Ground-state bootstrap of two coupled Kerr oscillators with two-photon driving

Bosonic modes a and b have, with no cut-off on the number of quanta,
  H = a†²a² − 2a†a + 2b†²b² − 4b†b − (b†² + b²) − (a†b + b†a).
Bound its lowest eigenvalue E₀ on both sides.

Bounds, including derived ones, are rounded outwards (lower ones down, upper ones up). Widths and growth factors come from the printed numbers.

Means are taken in a ground state, averaged over (a, b) → (−a, −b) and complex conjugation, so they are real. The equations of motion are
  [a, H] = 2a†a² − 2a − b
  [b, H] = 4b†b² − a − 2b† − 4b
Stationarity, ⟨[O, H]⟩ = 0, gives
  O = a²: 4⟨a†a³⟩ − 2⟨a²⟩ − 2⟨ab⟩ = 0
  O = a†b: −2⟨a†b†a²⟩ + 4⟨b†²ab⟩ − ⟨a†a⟩ − 2⟨ab⟩ − 2⟨b†a⟩ + ⟨b†b⟩ = 0
  O = ab: 2⟨a†a²b⟩ + 4⟨b†ab²⟩ − ⟨a²⟩ − 6⟨ab⟩ − 2⟨b†a⟩ − ⟨b²⟩ = 0
  O = b²: 8⟨b†b³⟩ − 2⟨ab⟩ − 4⟨b²⟩ − 4⟨b†b⟩ − 2 = 0
No operator lowers the ground energy, so ⟨O†[H, O]⟩ ≥ 0:
  O = a: −2⟨a†²a²⟩ + 2⟨a†a⟩ + ⟨b†a⟩ ≥ 0
  O = a†: 2⟨a†²a²⟩ + 2⟨a†a⟩ − ⟨b†a⟩ − 2 ≥ 0
  O = b: −4⟨b†²b²⟩ + ⟨b†a⟩ + 2⟨b²⟩ + 4⟨b†b⟩ ≥ 0
  O = b†: 4⟨b†²b²⟩ − ⟨b†a⟩ − 2⟨b²⟩ + 4⟨b†b⟩ − 4 ≥ 0
  O = a†a: ⟨b†a⟩ ≥ 0
  O = a†b: 2⟨a†²b†a²b⟩ − 4⟨a†b†²ab²⟩ + ⟨a†b†a²⟩ + 2⟨a†ab²⟩ + 6⟨a†b†ab⟩ − ⟨b†²ab⟩ − 4⟨b†²b²⟩ + ⟨b†a⟩ + 2⟨b²⟩ + 2⟨b†b⟩ ≥ 0

For a short certificate, H equals −10.94 + v†Gv, where the positive pivots of G's Gaussian elimination show that it is a sum of squares:
  v = (b², b†b, b†a, a†b, a†a, b†², 1), G = [0.3076, 0.242, 0.0284, 0, 0.053, 0, −1.08; 0.242, 1.64, −0.199, 0.199, −0.1585, −0.242, −2.9953; 0.0284, −0.199, 0.176, 0, 0.243, 0, −0.414; 0, 0.199, 0, 0.141, −0.243, −0.0284, −0.144; 0.053, −0.1585, 0.243, −0.243, 1, −0.053, −1.588; 0, −0.242, 0, −0.0284, −0.053, 0.0524, 0.564; −1.08, −2.9953, −0.414, −0.144, −1.588, 0.564, 10.8352], pivots ≈ 0.31, 1.4, 0.14, 0.11, 0.020, 6.7×10⁻⁴, 0.059
So E₀ ≥ −10.94.

By themselves, squares O†O with O above degree 2 add nothing, since their leading terms can't cancel. They count in the rows that impose both ⟨O†O⟩ ≥ 0 and ⟨O†[H, O]⟩ ≥ 0. The table has the least and greatest ⟨H⟩ that the constraints allow, for all O up to a degree, from exactly checked semidefinite duals. The width between them is relative to 1.78, the best upper bound's gain over the best coherent state, whose energy is about −8.367.

constraints | free moments | lower | upper | width | seconds
squares only | 25 | −10.48 | none | — | 0.04
both, degree 2 | 35 | −10.39 | −2.72 | 4.3 | 0.1
both, degree 3 | 76 | −10.27 | −9.14 | 0.63 | 0.6
both, degree 4 | 138 | −10.1485 | −10.088 | 0.034 | 7
both, degree 5 | 225 | −10.14665973 | −10.14628 | 2.1×10⁻⁴ | 72

A trial state with 30 oscillator states a mode gives E₀ ≤ −10.14665972. With constraints left out at degree 4, each bound's distance from the opposite end of the best interval, [−10.14665973, −10.14665972], grows by the factor in brackets:

restriction | lower | upper
O above degree 2 only annihilates | −10.32 (×94) | −5.74 (×75)
O above degree 2 has at most one creation operator | −10.201 (×30) | −9.29 (×15)
no O above degree 2 mixes modes | −10.232 (×46) | −8.44 (×29)
⟨O†[H, O]⟩ ≥ 0 only to degree 3, stationarity kept | −10.1507 (×2.2) | −10.03 (×2.0)
⟨O†O⟩ only to degree 3 | −10.225 (×43) | −9.98 (×2.8)

With ⟨H⟩ at most the trial state's energy, the constraints bound other means, beside uncertified values.

mean of | certified at degree 4 | an optimum with squares only
a†a | [1.884, 1.958] | 1.88
b†b | [1.967, 2.012] | 2.00
a†²a² | [2.23, 2.44] | 2.11
a†² + a² | [1.894, 1.934] | 1.76
a†b + b†a | [3.463, 3.552] | 3.41
a†b† + ab | [2.910, 2.961] | 2.84
a†b†ab | [3.53, 3.77] | 3.57

The best coherent state, rounded to a = 1.2 and b = 1.3, gives E₀ ≤ −8.354. On the Fock states |1, 1⟩, |1, 3⟩, |2, 2⟩, |2, 4⟩, |3, 1⟩,
  H = [−6, −√6, 0, 0, 0; −√6, −2, −√6, 0, 0; 0, −√6, −6, −2√3, −√6; 0, 0, −2√3, 6, 0; 0, 0, −√6, 0, −4],
and the vector (0.37, 0.47, 1, 0.23, 0.48) gives E₀ ≤ −9.1. The ratio ⟨a†²a²⟩/⟨a†a⟩² is in [0.58, 0.69], so the number distribution is narrower than Poisson's.